From D towards DQG, one inequality at a time: MgBr₂, (8e, 6o)

The model geometry is linear, with these bond lengths in Å: each Mg–Br 2.34. H is the Coulomb Hamiltonian of 8 electrons in the 6 natural orbitals of a ¹Ag CASSCF/cc-pVDZ solution, with 37 inner orbitals (11 ag, 1 b₁g, 3 b₂g, 3 b₃g, 1 au, 10 b₁u, 4 b₂u, 4 b₃u) kept full. This finite model is defined by its integrals in double precision, and its lower bounds say nothing about the continuum.

Orbitals (D2h labels; main atomic weights; outer means beyond the valence shells):
1 (b₂u), 2 (b₃u): π(Mg–Br); Br 4p 97%
3 (b₂g), 4 (b₃g): nonbonding π; Br 4p 99%
5 (b₂u), 6 (b₃u): partly outer π

The determinant Φ with occupations |222200⟩ lies at −5344.5552 hartree. E is H's lowest singlet eigenvalue, in millihartree (mEh) from there, and −E will be called the correlation energy. Starting from the D lower bound, how much does each short violated inequality of type Q or G buy?

Energy bounds are rounded outwards (lower ones down, upper ones up). The gaps and percentages that follow come from the printed numbers.

⟨H⟩ is linear in the one- and two-electron density matrices (the moments), so its minimum under conditions that every state obeys is a lower bound, here certified in interval arithmetic. The minimizing moments are called the optimum. With annihilators a, occupations n = a†a and their total N, ⟨B†B⟩ ≥ 0 for any linear combination B of monomials aa (D), a†a† (Q) or a†a (G). The moments are spin-invariant, and obey the sum rules ⟨X(N − 8)⟩ = ⟨XS_z⟩ = 0 for X = 1 or a†a.

Full CI (33 ¹Ag functions) gives a state Ψ with the leading weights |222200⟩ 0.996, |221111⟩ 0.0011, |112211⟩ 0.0010, |022220⟩ 0.00056, |202202⟩ 0.00056, |222020⟩ 0.00055 and occupations 1.998, 1.998, 1.998, 1.998, 0.004, 0.004. Ψ proves E ≤ −6.6289 and is numerically exact, so a lower bound's gap to that is its own slack. D gives E ≥ −3619.7, a gap of 54505% of the correlation energy, and DQG gives E ≥ −6.8083 (2.7%, in 0.03 s). Each step below finds a few monomials that expose a violation in the last optimum, imposes the condition on all their combinations (a small block of its matrix), and minimizes again. Progress is given as a share of the way from D to DQG. Moments are uncertified, and those of the D optimum include the occupations 1.933, 1.933, 2.000, 2.000, 0.067, 0.067.

Step 1. The optimum violates G on orbitals 1, 2 [π(Mg–Br)] and 3, 4 [nonbonding π]. Take B₁ = a†₃↑a₂↑ and B₂ = a†₄↓a₁↓.
rounded mean of | Ψ | D
B₁†B₁ = n₂↑(1−n₃↑) = n₂↑ − n₂↑n₃↑ | 0.001 | −0.483
B₂†B₂ = n₁↓(1−n₄↓) = n₁↓ − n₁↓n₄↓ | 0.001 | −0.483
B₁†B₂ = a†₂↑a₃↑a†₄↓a₁↓ = −a†₂↑a†₄↓a₃↑a₁↓ | 0.000 | −3.142
The last column's −0.483 for B₁ is already impossible, and the cross term makes it worse. For B = B₁ + B₂, ⟨B†B⟩ = −0.483 − 0.483 − 2×3.142 = −7.250, against 0.002 in Ψ. Then E ≥ −3605.8, up by 13.9, and 0.4% of the way.

Step 2. The optimum violates G on orbitals 3, 4 [nonbonding π]. For B = a†₃↑a₄↑, B†B = (1−n₃↑)n₄↑ = n₄↑ − n₃↑n₄↑ has the mean 0.001 in Ψ, but −2.027 in that optimum. Then E ≥ −3604.1, up by 1.7, and 0.4% of the way.

Step 3. The optimum violates G on orbitals 2 [π(Mg–Br)] and 4 [nonbonding π]. Take B₁ = a†₂↑a₄↑ and B₂ = a†₄↓a₂↓.
rounded mean of | Ψ | after step 2
B₁†B₁ = (1−n₂↑)n₄↑ = n₄↑ − n₂↑n₄↑ | 0.001 | −0.945
B₂†B₂ = n₂↓(1−n₄↓) = n₂↓ − n₂↓n₄↓ | 0.001 | −0.976
B₁†B₂ = a†₄↑a₂↑a†₄↓a₂↓ = a†₄↑a†₄↓a₂↓a₂↑ | 0.000 | 2.436
The last column's −0.976 for B₂ is already impossible, and the cross term makes it worse. For B = B₁ − B₂, ⟨B†B⟩ = −0.945 − 0.976 − 2×2.436 = −6.793, against 0.002 in Ψ. Then E ≥ −3531.5, up by 72.6, and 2.4% of the way.

Step 4. The optimum violates G on orbitals 1, 2 [π(Mg–Br)]. For B = a†₁↑a₂↓, B†B = (1−n₁↑)n₂↓ = n₂↓ − n₁↑n₂↓ has the mean 0.001 in Ψ, but −2.249 in that optimum. Then E ≥ −3528.3, up by 3.2, and 2.5% of the way.

Step 5. The optimum violates G on orbitals 1 [π(Mg–Br)] and 4 [nonbonding π]. Take B₁ = a†₄↓a₁↓ and B₂ = a†₁↑a₄↑.
rounded mean of | Ψ | after step 4
B₁†B₁ = n₁↓(1−n₄↓) = n₁↓ − n₁↓n₄↓ | 0.001 | 0.347
B₂†B₂ = (1−n₁↑)n₄↑ = n₄↑ − n₁↑n₄↑ | 0.001 | 0.083
B₁†B₂ = a†₁↓a₄↓a†₁↑a₄↑ = a†₁↑a†₁↓a₄↓a₄↑ | 0.001 | −2.598
In the last column the cross term's size exceeds the Cauchy–Schwarz limit √(0.347×0.083) = 0.170. For B = B₁ + B₂, ⟨B†B⟩ = 0.347 + 0.083 − 2×2.598 = −4.766, against 0.004 in Ψ. Then E ≥ −2935.1, up by 593.2, and 19% of the way.

Step 6. The optimum violates G on orbitals 1, 2 [π(Mg–Br)]. Take B₁ = a†₁↑a₂↑ and B₂ = a†₂↓a₁↓.
rounded mean of | Ψ | after step 5
B₁†B₁ = (1−n₁↑)n₂↑ = n₂↑ − n₁↑n₂↑ | 0.001 | −0.551
B₂†B₂ = n₁↓(1−n₂↓) = n₁↓ − n₁↓n₂↓ | 0.001 | −0.613
B₁†B₂ = a†₂↑a₁↑a†₂↓a₁↓ = a†₂↑a†₂↓a₁↓a₁↑ | 0.000 | −1.972
The last column's −0.613 for B₂ is already impossible, and the cross term makes it worse. For B = B₁ + B₂, ⟨B†B⟩ = −0.551 − 0.613 − 2×1.972 = −5.108, against 0.002 in Ψ. Then E ≥ −2784.8, up by 150.3, and 23% of the way.

Step 7. The optimum violates G on orbitals 3, 4 [nonbonding π]. For B = a†₃↑a₄↓, B†B = (1−n₃↑)n₄↓ = n₄↓ − n₃↑n₄↓ has the mean 0.001 in Ψ, but −0.949 in that optimum. Then E ≥ −2700.3, up by 84.5, and 25% of the way.

Step 8. The optimum violates G on orbitals 2 [π(Mg–Br)] and 3 [nonbonding π]. Take B₁ = a†₂↑a₃↑ and B₂ = a†₃↓a₂↓.
rounded mean of | Ψ | after step 7
B₁†B₁ = (1−n₂↑)n₃↑ = n₃↑ − n₂↑n₃↑ | 0.001 | 0.438
B₂†B₂ = n₂↓(1−n₃↓) = n₂↓ − n₂↓n₃↓ | 0.001 | 0.330
B₁†B₂ = a†₃↑a₂↑a†₃↓a₂↓ = a†₃↑a†₃↓a₂↓a₂↑ | 0.001 | −1.694
In the last column the cross term's size exceeds the Cauchy–Schwarz limit √(0.438×0.330) = 0.380. For B = B₁ + B₂, ⟨B†B⟩ = 0.438 + 0.330 − 2×1.694 = −2.620, against 0.004 in Ψ. Then E ≥ −2385.9, up by 314.4, and 34% of the way.

Step 9. The optimum violates G on orbitals 1, 2 [π(Mg–Br)] and 3, 4 [nonbonding π]. Take B₁ = a†₄↑a₃↑ and B₂ = a†₁↑a₂↑.
rounded mean of | Ψ | after step 8
B₁†B₁ = n₃↑(1−n₄↑) = n₃↑ − n₃↑n₄↑ | 0.001 | 0.069
B₂†B₂ = (1−n₁↑)n₂↑ = n₂↑ − n₁↑n₂↑ | 0.001 | 0.000
B₁†B₂ = a†₃↑a₄↑a†₁↑a₂↑ = a†₁↑a†₃↑a₄↑a₂↑ | 0.000 | 1.202
In the last column B₂ has a mean square of about zero, which by Cauchy–Schwarz leaves no room for such a cross term. For B = B₁ − B₂, ⟨B†B⟩ = 0.069 + 0.000 − 2×1.202 = −2.335, against 0.002 in Ψ. Then E ≥ −1900.1, up by 485.8, and 48% of the way.

Step 10. The optimum violates G on orbitals 1 [π(Mg–Br)] and 3 [nonbonding π]. For B = a†₃↑a₁↓, B†B = n₁↓(1−n₃↑) = n₁↓ − n₁↓n₃↑ has the mean 0.001 in Ψ, but −1.105 in that optimum. Then E ≥ −1895.7, up by 4.4, and 48% of the way.

Some later steps, taken in the same way:
step | type | the block's lowest eigenvalue | E ≥ | of the way | gap over −E
15 | G | −1.3 | −1205.8 | 67% | 18090%
20 | G | −0.67 | −800.7 | 78% | 11979%
30 | Q | −0.34 | −441.2 | 88% | 6556%
40 | Q | −0.25 | −205.5 | 95% | 3000%

At step 10, withdrawing the block of step 1, 2, 3, 4, 5, 6, 7, 8, 9 or 10 would cost 521.5, 31.4, 267.0, 274.8, 406.3, 19.2, 304.5, 435.9, 484.4 or 4.4 mEh. After step 40, the whole matrices still have an eigenvalue of −0.74 in Q and −1.2 in G.